Combining N-representability conditions on a budget: 11 electrons in 8 orbitals of NC···Cl···H with Cl 2.19 Å from C and 1.74 Å from H

The reacting complex NC···Cl···H, with Cl 2.19 Å from C and 1.74 Å from H, in a straight line. It lies along z. Bond lengths in Å: C–N 1.14. We keep 11 electrons in 8 delocalized ROHF/cc-pVDZ orbitals of the doublet, named by their main parts, and freeze the other 20. Filled in the mean field: 1 = s(Cl), 2 = σ(Cl–H), 3 = px(Cl) + πx(C–N), 4 = py(Cl), 5 = px(Cl) − πx(C–N). Half filled: 6 = sp(C) + s(H). Empty: 7 = σ*(Cl–H), 8 = πx*(C–N).

H = Σ h_pq E_pq + ½ Σ (pq|rs)(E_pq E_rs − δ_qr E_ps), where E_pq = a_p†a_q + b_p†b_q, and a and b annihilate up and down electrons. Our bounds are for this finite model, defined by these rounded integrals, with h_pq = h_qp, (pq|rs) = (qp|rs) = (rs|pq) and all others zero. Repulsion integrals under 15 were replaced by their mean field. All energies are in millihartree.
h11 = −5006, h22 = −4085, h33 = −3769, h44 = −4304, h55 = −3477, h66 = −3581, h77 = −3443, h88 = −2651, h12 = 131, h16 = 201, h17 = −98, h26 = 75, h27 = −702, h35 = −694, h38 = −130, h58 = 302, h67 = −168
(11|11) = 563, (11|22) = 440, (11|33) = 385, (11|44) = 520, (11|55) = 325, (11|66) = 305, (11|77) = 405, (11|88) = 207, (22|22) = 431, (22|33) = 315, (22|44) = 396, (22|55) = 276, (22|66) = 322, (22|77) = 426, (22|88) = 215, (33|33) = 361, (33|44) = 352, (33|55) = 351, (33|66) = 328, (33|77) = 285, (33|88) = 334, (44|44) = 527, (44|55) = 300, (44|66) = 283, (44|77) = 365, (44|88) = 198, (55|55) = 370, (55|66) = 335, (55|77) = 250, (55|88) = 397, (66|66) = 507, (66|77) = 291, (66|88) = 421, (77|77) = 486, (77|88) = 184, (88|88) = 558
(12|12) = 90, (13|13) = 65, (14|14) = 110, (15|15) = 45, (16|16) = 21, (17|17) = 49, (24|24) = 19, (26|26) = 79, (27|27) = 116, (34|34) = 17, (35|35) = 168, (38|38) = 63, (58|58) = 93, (67|67) = 73, (68|68) = 38
(11|16) = −54, (11|17) = 23, (11|26) = 29, (11|27) = 123, (11|35) = 162, (11|58) = −44, (22|12) = 17, (22|26) = 37, (22|27) = 34, (22|35) = 98, (22|38) = 17, (22|58) = −41, (22|67) = −17, (33|12) = −25, (33|16) = −23, (33|26) = −23, (33|27) = 66, (33|35) = 30, (33|67) = 41, (44|16) = −53, (44|17) = 22, (44|26) = 25, (44|27) = 105, (44|35) = 140, (44|58) = −39, (55|12) = −24, (55|26) = −37, (55|27) = 48, (55|35) = −35, (55|67) = 50, (66|12) = −50, (66|16) = 24, (66|26) = −100, (66|35) = −49, (66|38) = 63, (66|58) = −62, (66|67) = 90, (77|12) = 47, (77|26) = 72, (77|27) = −28, (77|35) = 96, (77|58) = −35, (77|67) = −66, (88|12) = −44, (88|16) = 22, (88|26) = −98, (88|35) = −163, (88|58) = 29, (88|67) = 93
(12|17) = 52, (12|26) = 43, (12|27) = −30, (12|67) = −44, (13|15) = 54, (13|56) = −17, (14|46) = −26, (16|27) = −30, (16|35) = −36, (17|27) = 16, (26|27) = −22, (26|35) = 54, (26|38) = −27, (26|58) = 17, (26|67) = −67, (27|35) = 47, (27|67) = 49, (28|68) = −15, (35|58) = −40, (35|67) = −35, (36|68) = 16, (38|58) = −73, (38|67) = 21, (56|68) = −16, (58|67) = −17

What is the best lower bound on the energy E of the lowest doublet that we can find, if the conditions that we add to P, Q and G may cost 8000 in all? The variational 2-RDM (two-electron reduced density matrix) lower bound, or bootstrap, is a semidefinite program. Its unknowns are the one- and two-body moments (expectation values), and it minimizes ⟨H⟩ under conditions that the true state meets. The moments that it finds, the minimizer, need not be those of any state. They can be taken real, and averaged over spin rotations and the changes of orbitals' signs that leave H unchanged. For an open shell, averaging over rotations makes the program smaller but the bound weaker. We start with the sum rules ⟨N⟩ = 11, ⟨E_pq N⟩ = 11⟨E_pq⟩ and ⟨S²⟩ = ¾, and with ⟨O†O⟩ ≥ 0 for every O that removes two electrons (the P condition), adds two (Q) or moves one (G).

For orbital 1, say, α1 = a1†a1, β1 = b1†b1, α1′ = 1 − α1, n1 = E11, m1 = 2 − n1, q1 = n1 − 1, S1 is its spin, and z1, s1 and d1 project on zero, single and double occupation. A configuration lists the number of electrons in each orbital. The upper bound comes from a truncated configuration-interaction (CI) trial state, here multireference CISD (up to two electrons moved from 22222100, 21222110 or 22222010), at −26028.109. Its main configurations, with their weights rounded down, are 22222100 85.6%, 21222110 5.7%, 22222010 1.9%, 20222120 1.7%, 22121102 1.1%, 22220102 0.95%. We build several such states with the help of full CI, which is affordable here, and pick one with a small error. Full CI also guides the search, by showing how much is left to gain. Numbers are computed in floating point unless they are called proved. Proved bounds are rounded outwards. Unproved energies and gains can be off by 1 in their last digit, as we round them so that they add up. Working uses the printed numbers, an expectation value given without working uses the unrounded moments, and a 0 may be a small number rounded.

P, Q and G give −26042.243, which leaves a gap of 14.134. We show a few of the moments, rounded, in units of 10⁻⁴. We mostly pick ones that differ a lot from the trial state's, or that a test below depends on.
moment | meaning | trial state | minimizer
q6 | excess electrons in orbital 6 | −144 | 247
m2n7 | holes in σ(Cl–H) times electrons in σ*(Cl–H) | 1386 | 1792
m3n8 | holes in orbital 3 times electrons in πx*(C–N) | 449 | 694
m5n8 | holes in orbital 5 times electrons in πx*(C–N) | 713 | 1080
n7n8 | electrons in σ*(Cl–H) times electrons in πx*(C–N) | 63 | 889
S6·S7 | spin correlation of orbital 6 and σ*(Cl–H) | −248 | −344
E76 | an electron from orbital 6 to σ*(Cl–H) | −1742 | −1935
Against the trial state, the minimizer changes the terms of H that move no electrons by +28.84. Among the others, it saves most on moving an electron from orbital 6 to σ*(Cl–H) (−7.39), then a pair from σ(Cl–H) to σ*(Cl–H) (−6.83), then a pair from orbital 5 to πx*(C–N) (−4.44).

Erdahl's T1 condition is ⟨O†O + OO†⟩ ≥ 0 for any sum O of products of three annihilators. The three-body terms cancel. T2 is like T1, but for products of a creator followed by two annihilators. The negative eigenvalues of the whole T1 matrix, over spin orbitals, add up to −3686 in those units, with most weight on products of the orbitals 267 (20%), 568 (8%), 258 (7%) and 268 (6%). Those of T2 add up to −14111, led by 7†67 (7%), 7†27 (5%), 2†26 (5%) and 8†68 (5%).

To find the numbered tests, we scan thousands of simple inequalities at the minimizer, and pick a few that it breaks, favouring short ones with a large estimated gain.

(1) X = m3 + m5 − n8, or 4 less the electrons in orbitals 3, 5 and 8, takes integer values, so X² ≥ X.
⟨X⟩ = ⟨m3 + m5 − n8⟩ = 465 + 687 − 812 = 340
⟨X²⟩ = ⟨m3 + m5 + n8 + 2 z3 + 2 z5 + 2 d8 + 2 m3m5 − 2 m3n8 − 2 m5n8⟩ = 465 + 687 + 812 + 2(52) + 2(162) + 2(388) + 2(278) − 2(694) − 2(1080) = 176
⟨½X(X − 1)⟩ = ½(176) − ½(340) = −82, which is impossible. The trial state gives 5.3.

(2) X = α6 + α7 − α2′ takes integer values, so X(X − 1) ≥ 0.
⟨½X(X − 1)⟩ = ⟨α2′ − α2′α6 − α2′α7 + α6α7⟩ = 598 − 464 − 419 + 157 = −128, which is impossible. The trial state gives 4.4.

(3) X = α6 + α7 − α2′ − β4′ takes integer values, so X(X − 1) ≥ 0.
⟨½X(X − 1)⟩ = ⟨α2′ + β4′ + α2′β4′ − α2′α6 − α2′α7 − β4′α6 − β4′α7 + α6α7⟩ = 598 + 36 + 7 − 464 − 419 − 32 − 12 + 157 = −129, which is impossible. The trial state gives 4.3.

(4) This tests the spins and occupations of σ(Cl–H), orbital 6 and σ*(Cl–H) with the T1 operators u = a2a6b7 and v = a2b6a7, writing (u,v) for ⟨u†v + vu†⟩.
(u,u) = ⟨α2α6β7 + α2′α6′β7′⟩ = ⟨α2′ − α2′α6 − α2′β7 + α6β7⟩ = 598 − 464 − 477 + 386 = 43
(v,v) = ⟨α2β6α7 + α2′β6′α7′⟩ = ⟨α2′ − α2′β6 − α2′α7 + β6α7⟩ = 598 − 203 − 419 + 386 = 362
(u,v) = ⟨−a6†b7†b6a7⟩ = −229
For O = 2u + v, (O,O) = 4(43) + 362 + 4(−229) = −382, which is impossible. The trial state gives 46.

Braces limit O to some orbitals. Three sets in braces give the orbitals for each of O's three factors. Doublet or quartet limits O to that spin.
A condition's cost is its number of Lagrange multipliers: one for an equation or inequality, and r(r + 1)/2 for each spin block with r rows, which makes 6304 for P, Q and G. Its least eigenvalue is that of its matrix at the current minimizer, in the moments' units, with a row for each distinct product of operators. Its gain is the rise in the bound when we add it and solve again.
These are the candidates, each tried on its own. Some come from the tests. The others are of types drawn at random, with any orbitals picked from many choices for a large estimated gain, at this minimizer or at the one with another candidate added.
condition | cost | least eigenvalue | gain
(a) (3) alone | 1 | – | 1.926
(b) (1) for every choice of orbitals | 56 | – | 0.289
(c) T2 on {2,3,6,7} | 2380 | −214 | 3.433
(d) T2 on {1,2,6,7} | 2380 | −206 | 3.853
(e) T2 on {2,6,7,8} | 2380 | −207 | 3.642
(f) T1 on {2,3,5,6,7,8} | 2695 | −193 | 7.893
(g) quartet T2 on {1,2,5,6,7,8} | 4095 | −218 | 4.087
(h) doublet T2 on {2,7,8}†{3,6,7,8}{2,3,5,6,8} | 4371 | −178 | 3.971

Do the gains add? We try some pairs.
conditions | cost | sum of their gains | gain together
(a) and (d) | 2381 | 5.779 | 3.964
(a) and (e) | 2381 | 5.568 | 3.674
(a) and (g) | 4096 | 6.013 | 4.087
(b) and (d) | 2436 | 4.142 | 4.040
(b) and (g) | 4151 | 4.376 | 4.229
(c) and (e) | 4760 | 7.075 | 3.752
(c) and (f) | 5075 | 11.326 | 8.765
(d) and (e) | 4760 | 7.495 | 4.192
(d) and (g) | 6475 | 7.940 | 4.589
(e) and (f) | 5075 | 11.535 | 8.880
(e) and (h) | 6751 | 7.613 | 5.641
(f) and (g) | 6790 | 11.980 | 9.166
Of these pairs, (d) and (g) overlap most, by 3.351. No pair gains much more than its parts.

These are all the combinations that fit the budget and leave no room for another candidate.
conditions | cost | sum of their gains | gain together
(a), (b), (c), (d) and (e) | 7197 | 13.143 | 4.418
(a), (b), (c), (d) and (f) | 7512 | 17.394 | 9.345
(a), (b), (c), (e) and (f) | 7512 | 17.183 | 8.881
(a), (b), (c) and (g) | 6532 | 9.735 | 4.466
(a), (b), (c) and (h) | 6808 | 9.619 | 5.919
(a), (b), (d), (e) and (f) | 7512 | 17.603 | 9.415
(a), (b), (d) and (g) | 6532 | 10.155 | 4.727
(a), (b), (d) and (h) | 6808 | 10.039 | 6.271
(a), (b), (e) and (g) | 6532 | 9.944 | 4.493
(a), (b), (e) and (h) | 6808 | 9.828 | 5.923
(a), (b), (f) and (g) | 6847 | 14.195 | 9.169
(a), (b), (f) and (h) | 7123 | 14.079 | 7.997
We keep (a), (b), (d), (e) and (f). Adding up the separate gains would have made the same choice.

The gap is now 4.719. What is still wrong with the minimizer?
moment | meaning | trial state | minimizer
q6 | excess electrons in orbital 6 | −144 | −76
m2n7 | holes in σ(Cl–H) times electrons in σ*(Cl–H) | 1386 | 1511
m2n8 | holes in σ(Cl–H) times electrons in πx*(C–N) | 55 | 260
n7n8 | electrons in σ*(Cl–H) times electrons in πx*(C–N) | 63 | 312
E76 | an electron from orbital 6 to σ*(Cl–H) | −1742 | −1808
Against the trial state, the minimizer changes the terms of H that move no electrons by +13.85. Among the others, it saves most on moving an electron from orbital 6 to σ*(Cl–H) (−3.14), then a pair from σ(Cl–H) to σ*(Cl–H) (−2.90), then an electron from orbital 3 to orbital 5 (−2.35).

The negative eigenvalues of T1 add up to −166, led by 188 (14%), 178 (8%), 667 (7%) and 568 (7%). Those of T2 add up to −1346, led by 8†68 (6%), 3†18 (4%), 8†58 (3%) and 5†18 (3%).

(5) X = q6 + n7 − m1 − m2, the electrons in s(Cl), σ(Cl–H), orbital 6 and σ*(Cl–H) less 5, takes integer values, so X² ≥ X.
⟨X⟩ = ⟨q6 + n7 − m1 − m2⟩ = −76 + 1355 − 39 − 1151 = 89
⟨X²⟩ = ⟨1 + m1 + m2 + n7 + 2 z1 + 2 z2 − s6 + 2 d7 + 2 m1m2 − 2 m1q6 − 2 m1n7 − 2 m2q6 − 2 m2n7 + 2 q6n7⟩ = 10000 + 39 + 1151 + 1355 + 2(8) + 2(214) − 9589 + 2(270) + 2(20) − 2(17) − 2(64) − 2(94) − 2(1511) + 2(−269) = 70
⟨½X(X − 1)⟩ = ½(70) − ½(89) = −9.5, which is impossible. The trial state gives 5.5.

T2′ extends T2 by letting each of its two squares add its own single annihilators, on any of the same orbitals, to O.
Leaving out each addition in turn would lose 0.000, 0.009, 0.534, 0.071 and 5.077. So (3) could now be dropped. For comparison, P, Q and G would leave 5.305 with all of T1 at a cost of 15792, or 1.925 with all of T2′ at a cost of 164856.

For the member of the multiplet with Sz = S, which S₊ annihilates, instead of the average over rotations, P, Q and G alone would cost 18200 and leave an energy gap of 6.374.

For the conditions that we kept, the Lagrange multipliers write H as a constant plus terms with nonnegative expectation values (a sum-of-squares certificate, too long to print). Rounding them and the trial state, checking in exact arithmetic and rounding the result outwards proves −26032.828 ≤ E ≤ −26028.109.
Evaluating the certificate in the trial state shows where the remaining gap is, rounded so as to add up: 0.594 in P, 0.696 in Q, 1.710 in G, 0.008 in (1) for every choice of orbitals, 0.621 in T2 on {1,2,6,7}, 0.207 in T2 on {2,6,7,8} and 0.883 in T1 on {2,3,5,6,7,8}. The other condition has under 0.001. Full CI gives −26029.649, so 1.540 of the gap is the trial state's own error.